Second-order bounds on the dipole moment μ_z of stannylene

Stannylene, SnH₂, lies in the yz plane, with z pointing from Sn along the bisector of its two equal bonds. It has Sn–H = 1.79 Å and ∠HSnH = 90°. Ĥ is the Coulomb Hamiltonian of 6 electrons (18 more are frozen) in 11 orbitals: 5a₁² 3b₂² 6a₁² of Hartree–Fock (RHF) in def2-TZVP (whose core potential replaces a further 28 electrons, not counted in the labels), and the span of their 8 most occupied MP2 natural virtuals. Its rounded integrals define a finite-basis problem, not the continuum one. Energies are in Eh, with totals counted from E(RHF) = −214.475 Eh. The Fock levels are 5a₁ −0.611, 3b₂ −0.406, 6a₁ −0.321, 3b₁ 0.090, 4b₂ 0.249, 7a₁ 0.379, 8a₁ 0.442, 4b₁ 0.527, 9a₁ 0.537, 2a₂ 0.586 and 5b₂ 0.603. Percentages are uncertified weights of vectors in excitations i → a of the RHF determinant (only the largest are listed).

ψ is the lowest of 2361 ¹A₁ states (in C₂v), and A is the dipole moment μ_z, Σqz over all charges q, about the centre of nuclear charge (in D). Operators are projected on these states. Enclose ⟨A⟩ in ψ with a width quadratic in the error of the trial states φ: configuration interaction truncated by excitation rank. A sharp floor under the second level may be used. Bounds are rounded outwards. Widths are taken from the printed bounds; other table entries, intermediate steps and diagnostics use unrounded values.

As exceptions, shares of the width and ratios quoted in the text come from the printed numbers. The bound s on the sine of φ's angle to ψ is rounded up.

The one-electron matrix of A has the rounded eigenvalues −6.8, −6.6, −4.76, …, 1.28, 3.06, 5.37, and the frozen electrons add 10.56. Filling the unrounded ones from either end with 3 pairs gives A₋ = −25.8 ≤ A ≤ A₊ = 30. The second ¹A₁ level (85% 6a₁² → 3b₁²), rounded down, is β = 0.255. A verified Cholesky factorization of Ĥ − β plus a rank-one term proves that only ψ lies below it (this step needs the whole matrix, and is not timed below). Let E and a be the means in φ, r = (Ĥ − E)φ, σ = ‖r‖ and f = (A − a)φ. By Temple and Eckart, the sine of φ's angle to ψ is at most s = σ/√(σ² + (β − E)²).

For x ⊥ φ, subtracting [Ĥ, |x⟩⟨φ| − |φ⟩⟨x|] from A leaves ⟨A⟩ unchanged since ψ is an eigenstate (the hypervirial theorem). In φ, the mean becomes a′ = a − 2⟨r, x⟩ and the spread ρ = ‖f − Kx‖, where K is Ĥ − E projected off φ. Splitting ψ along and across φ then puts ⟨A⟩ between a′ ∓ 2sρ + s²(A∓ − a′ ∓ 2σ‖x‖), and solving Kx ≈ f removes the term linear in s.

CISDTQ has E = −0.0746 and σ = 0.01195, so s = 0.01195/√(0.01195² + 0.3296²) ≈ 0.0363. It has a = −0.7007, ‖f‖ = 6.612 and ⟨r, f⟩ = 0.000273. On f, K has mean 0.56532 and root mean square 0.57706, so the best multiple is x = (0.56532/0.57706²) f = 1.70 f, with ρ = 6.612×√(1 − (0.56532/0.57706)²) ≈ 1.33. With x minimizing ρ among m vectors f, Kf, …:
m | ms | ρ | ‖x‖ | a′ | 2sρ | lower | upper
0 | – | 6.61 | 0 | −0.7007 | 0.479 | −1.3 | −0.1
1 | 20 | 1.33 | 11.2 | −0.7016 | 0.0962 | −0.84 | −0.56
2 | 34 | 0.485 | 11.9 | −0.7008 | 0.0351 | −0.77 | −0.62
4 | 64 | 0.151 | 12.0 | −0.7016 | 0.0109 | −0.746 | −0.650
8 | 93 | 0.0182 | 12.0 | −0.7014 | 0.00132 | −0.737 | −0.659
16 | 140 | 0.000261 | 12.0 | −0.7014 | 1.89×10⁻⁵ | −0.735 | −0.660

At m = 8 the bounds are −0.7014 − 0.00132 − 0.00131×(25.10 + 0.29) and −0.7014 + 0.00132 + 0.00131×(30.70 + 0.29). The two terms in ρ are then 3.4% of the width, against 80% at m = 0. The last x is 34% 6a₁ → 7a₁, 33% 3b₂ → 4b₂ and 19% 6a₁ → 8a₁, and its largest contributions to a′ − a are −0.00012 (5a₁² 3b₂ 6a₁² → 3b₁² 4b₂ 7a₁ 8a₁), −0.00012 (5a₁ 3b₂² 6a₁² → 3b₁ 4b₂² 7a₁ 4b₁) and 0.00011 (5a₁² 3b₂² 6a₁² → 3b₁² 4b₂² 7a₁²).

Diagonalization gives −0.701, from which these errors are counted. Each row uses the first m within 15% of its best width, and the last column divides its width by 0.0492, the distance from RHF's −0.7506 to the uncertified true −0.7014 (A₋ or A₊ marks a bound no better than that):
φ | dimension | σ | s | error of a | of the last a′ | width at m = 0 | m used | lower | upper | relative width
RHF | 1 | 0.290 | 0.752 | −0.049 | −0.0051 | 54 | 2 | −22 | 24 | 930
CISD | 98 | 0.0844 | 0.251 | 0.016 | −0.0027 | 11 | 4 | −2.6 | 1.5 | 83
CISDT | 452 | 0.0759 | 0.227 | −0.0069 | −0.0027 | 9.0 | 4 | −2.2 | 1.1 | 67
CISDTQ | 1275 | 0.0119 | 0.0363 | 0.00069 | −5.9×10⁻⁵ | 1.2 | 8 | −0.737 | −0.659 | 1.6
CISDTQ5 | 2043 | 0.00906 | 0.0275 | −0.00020 | −3.9×10⁻⁵ | 0.78 | 8 | −0.722 | −0.677 | 0.91

From CISD to CISDTQ5, s falls 9.1-fold, the plain width 14-fold and the corrected one 91-fold. The RHF value, −0.7506, is first excluded by CISDTQ, and CISDTQ5 proves that correlation in this space raises ⟨A⟩ by 0.028 to 0.074 D. ⟨A⟩ is negative, as CISDTQ is the first to prove. Of the uncertified shift, 0.0492, changes of occupation (chiefly 5a₁ −0.034, 3b₂ −0.048, 6a₁ −0.070, 3b₁ +0.049 and 4b₂ +0.038) supply 0.0622. The other −0.0130 is off-diagonal, A_pq times the density matrix, with its largest terms from 3b₂–4b₂ (2×2.98×0.0295 ≈ 0.18), 6a₁–7a₁ (2×3.08×(−0.0186) ≈ −0.11) and 5a₁–6a₁ (2×3.76×(−0.00888) ≈ −0.067).

Changing Sn–H from 1.79 Å, with new orbitals, CISDTQ5 gives:
Sn–H | RHF | range | s | m | ρ | a′ | lower | upper
1.60 Å | 0.114 | [−24.2, 29.9] | 0.026 | 8 | 0.018 | 0.109 | 0.093 | 0.130
2.10 Å | −2.258 | [−28.1, 31.1] | 0.037 | 8 | 0.014 | −2.041 | −2.077 | −1.996

So ⟨A⟩ falls at each step from 1.60 Å to 2.10 Å, and it has opposite signs at 1.60 Å and 1.79 Å.